An electron in a layer with a Coulomb-like wall potential, an electric field and a Robin wall: Temple and Lehmann bounds

In effective atomic units, H = −½ d²/dz² − 0.5/z + ½z acts in the 1D continuum region 0 < z < 3, with ψ = 0 at z = 0 and ∂ψ/∂z = −0.25ψ at z = 3. The electric force is 0.5, towards the left wall. Enclose E, the lowest level.

Bounds, including intermediate ones, are rounded outwards (lower ones down, upper ones up). Gaps and percentages come from the printed numbers.

If E < ρ ≤ E₂, the second level, then (H − E)(H − ρ) ≥ 0. That gives Temple's E ≥ ⟨H⟩ − variance/(ρ − ⟨H⟩) whenever ⟨H⟩ < ρ. A polynomial with one node whose local energy Hψ/ψ is proved to exceed 1.74 shows that E₂ does too. Rounding down, take ρ = 1.7.

Put z = 3x and write ψ = f(x). On 0 < x < 1,
  Hf = [−x f″ − (3 − 27x²)f]/(18x).
The measure is dx, and f needs f(0) = 0 and f′(1) = −(3/4)f(1). The first three basis functions are
  f₁ = 11x − 7x²,  Hf₁ = −19/18 + (7/6)x + (33/2)x² − (21/2)x³
  f₂ = 15x² − 11x³,  Hf₂ = −5/3 + (7/6)x + (11/6)x² + (45/2)x³ − (33/2)x⁴
  f₃ = 19x³ − 15x⁴,  Hf₃ = −(19/3)x + (41/6)x² + (5/2)x³ + (57/2)x⁴ − (45/2)x⁵
i, j | ⟨fᵢ, fⱼ⟩ | ⟨fᵢ, Hfⱼ⟩ | ⟨Hfᵢ, Hfⱼ⟩
1, 1 | 349/30 | 1393/135 | 4634/405
1, 2 | 533/60 | 134/15 | 206897/18144
2, 2 | 51/7 | 42439/5040 | 6827/560
1, 3 | 107/15 | 39059/5040 | 96463/9072
2, 3 | 49/8 | 19337/2520 | 358793/30240
3, 3 | 149/28 | 2299/315 | 147461/11880

Alone, f₁ has ⟨H⟩ = 2786/3141 ≈ 0.8870 and variance 0.1968. Subtracting 0.1968/0.813 ≈ 0.2421 gives E ≥ 0.644.
The 2×2 secular equation 65718ε² − 162171ε + 79646 = 0 has roots 0.67669 and 1.7910 (rounded up), so E ≤ 0.67669. Lehmann's vector, which maximizes the Temple bound, is near
  f = 3f₁ − 2f₂ = 33x − 51x² + 22x³,
  Hf = 1/6 + (7/6)x + (275/6)x² − (153/2)x³ + 33x⁴,
with ⟨H⟩ = 24379/34326 ≈ 0.7102 and variance 0.04272. Subtracting 0.04272/0.9898 ≈ 0.0432 gives E ≥ 0.6670.
The 3×3 secular equation ε³ − 6.345749ε² + 10.69466ε − 4.622796 ≈ 0 has roots 0.67148, 1.7579 and 3.9165 (rounded up), so E ≤ 0.67148. Lehmann's vector is near
  f = 9f₁ − 7f₂ + f₃ = 99x − 168x² + 96x³ − 15x⁴,
  Hf = 13/6 − 4x + (285/2)x² − (499/2)x³ + 144x⁴ − (45/2)x⁵,
with ⟨H⟩ = 272443/382992 ≈ 0.71135 and variance 0.04263. Subtracting 0.04263/0.9887 ≈ 0.04312 gives E ≥ 0.6682.

More polynomials close the gap, which is given relative to Δ = E₂ − E ≈ 1.07:
functions | Ritz upper | Temple with Ritz's vector | Lehmann lower | gap/Δ | seconds
1 | 0.89 | 0.64 | 0.64 | 0.23 | 0.001
2 | 0.6767 | 0.6561 | 0.6672 | 0.0089 | 0.002
3 | 0.6715 | 0.6539 | 0.6682 | 0.0031 | 0.003
4 | 0.6709 | 0.6655 | 0.6688 | 0.0020 | 0.006
6 | 0.6706278 | 0.6706195 | 0.6706241 | 3.5e-6 | 0.008
8 | 0.6706276670 | 0.6706276479 | 0.6706276574 | 9.0e-9 | 0.01

At ρ = 1.7, raising the lower bound from 0.6682 to 0.6706276574 closes 74% of the 3-function gap.

The lowest level of H + gz is concave in g, with slope ⟨z⟩. Local-energy bounds put it above 0.684012 at g = 0.01, above 0.657170 at g = −0.01 and below 0.670628 at g = 0. The two chords give 1.3384 ≤ ⟨z⟩ ≤ 1.3458.